The head of the 1 ← 0 band of ¹³⁹La³⁷Cl

For the ¹Σ⁺ state of ¹³⁹La³⁷Cl, let ρ = r/(2.545 Å) > 0 be the scaled bond length and z = 1 − 1/ρ. At rotational quantum number J, in cm⁻¹,

H_J = 0.08915(−d²/dρ² + J(J + 1)/ρ²) + V, V = 313900z² − 369000z³ − 313000z⁴ − 529000z⁵ + 22000000z⁶.

The constant B = 0.08915 belongs to the reduced mass 29.196 u. V was fitted to CCSD(T)/def2-TZVPP energies from 2.32 to 2.87 Å (rms error 0.9 cm⁻¹ about its unrounded minimum) and made to keep a single well outside that range; the rounded numbers define H_J.

Its eigenvalues are E(v, J), v = 0, 1, …. The R branch has lines R(J) = E(1, J + 1) − E(0, J). Find a J at which they stop rising and turn back, and prove it. All claims are about this model, not about experiment.

Bounds, including derived ones, are rounded outwards (lower ones down, upper ones up). Widths come from the rounded bounds, not all of which are printed.

An uncertified grid solution has rotational constants B₀ = 0.0889946 and B₁ = 0.0886830. With m = J + 1 the lines are then near 332.71 + 0.1776776m − 0.0003116m², highest at J ≈ 284.1. The centrifugal term −4Dm³, with D = 0.08915²/313900 = 2.53×10⁻⁸, moves this to 252.7, and the grid's own lines peak at J = 247. A proof needs opposite signs for

R(247) − R(246) = E(1, 248) − E(1, 247) − E(0, 247) + E(0, 246),
R(248) − R(247) = E(1, 249) − E(1, 248) − E(0, 248) + E(0, 247).

Upper bounds alone decide neither. Sharp lower bounds up to v = 1 need a rough one on v = 2. Sturm's theorem gives V ≥ 249000(z + 0.003)² − 12 on z < 1. This Kratzer potential has the exact levels 249000·1.003²·(1 − g/n²) − 12, with g = 249000/0.08915 = 2793045.43 and n = v + ½ + √(g + (J + ½)²). Hence E(2, 246) ≥ 6045.4 (n = 1691.821662), E(2, 247) ≥ 6087.7 (n = 1691.967869), E(2, 248) ≥ 6130.1 (n = 1692.114654) and E(2, 249) ≥ 6172.6 (n = 1692.262018).

At J = 248, the 2 functions ρ^(1826.3 + k) exp(−1790ρ), k = 0, 1, have Ritz values θ = 5565.607, 5878.861, rounded up. The residuals (H − θᵢ)φᵢ of the Ritz vectors have the Gram matrix

G ≈ [16.66, −4.114; −4.114, 64.75].

The distances to 6130.1 are d = 564.5, 251.2. Lehmann's lower bounds are the eigenvalues of the matrix form of Temple's formula,

θᵢδᵢⱼ − Gᵢⱼ/√(dᵢdⱼ) ≈ [5565.577, 0.011; 0.011, 5878.603],

namely E(0, 248) ≥ 5565.577 and E(1, 248) ≥ 5878.602.

The table's first two rows take their upper bounds from ρ^1826.3 to ρ^1827.3, times exp(−1790ρ), and each later row adds one power at either end. Widths of enclosures are relative to 2B = 0.1783, the spacing of lines near the band's origin. Bounds that are not printed are kept to 7 decimals. Lehmann's times leave out optimizing the Kratzer potential and the exponents.

lower bounds | width of E(0, 248) | width of E(1, 248) | R(247) − R(246) | R(248) − R(247) | time
Kratzer | 7920% | 21200% | [−52, 52] | [−52, 52] | 200 ms
Lehmann, 2 functions | 17% | 145% | [−0.30, 0.30] | [−0.30, 0.31] | 20 ms
Lehmann, 4 functions | 0.066% | 142% | [−0.26, 0.26] | [−0.26, 0.26] | 30 ms
Lehmann, 6 functions | 0.0047% | 0.076% | [0.00027, 0.00057] | [−0.00055, −0.00026] | 30 ms
Lehmann, 8 functions | 5.6×10⁻⁵% | 0.00095% | [0.0004145, 0.0004177] | [−0.0004114, −0.0004073] | 30 ms
Lehmann, 10 functions | 5.6×10⁻⁵% | 5.6×10⁻⁵% | [0.0004160, 0.0004164] | [−0.0004094, −0.0004089] | 40 ms

Both signs are first decided with 6 functions. The last row gives

J | E(0, J) | E(1, J + 1) | R(J)
246 | [5480.5773813, 5480.5773814] | [5836.3648682, 5836.3648683] | [355.7874868, 355.7874870]
247 | [5523.0036146, 5523.0036147] | [5878.7915177, 5878.7915178] | [355.7879030, 355.7879032]
248 | [5565.5890091, 5565.5890092] | [5921.3765030, 5921.3765032] | [355.7874938, 355.7874941]

So the R branch of ¹³⁹La³⁷Cl turns back at J = 247, about 23.1 cm⁻¹ above the band's origin. The rigid estimate 284.1 is 37 lines too late, and the corrected one, 252.7, is 6 lines too late.

Gaps and ratios use the printed bounds unless stated. Intermediate decimals and uncertified values are each rounded from full precision.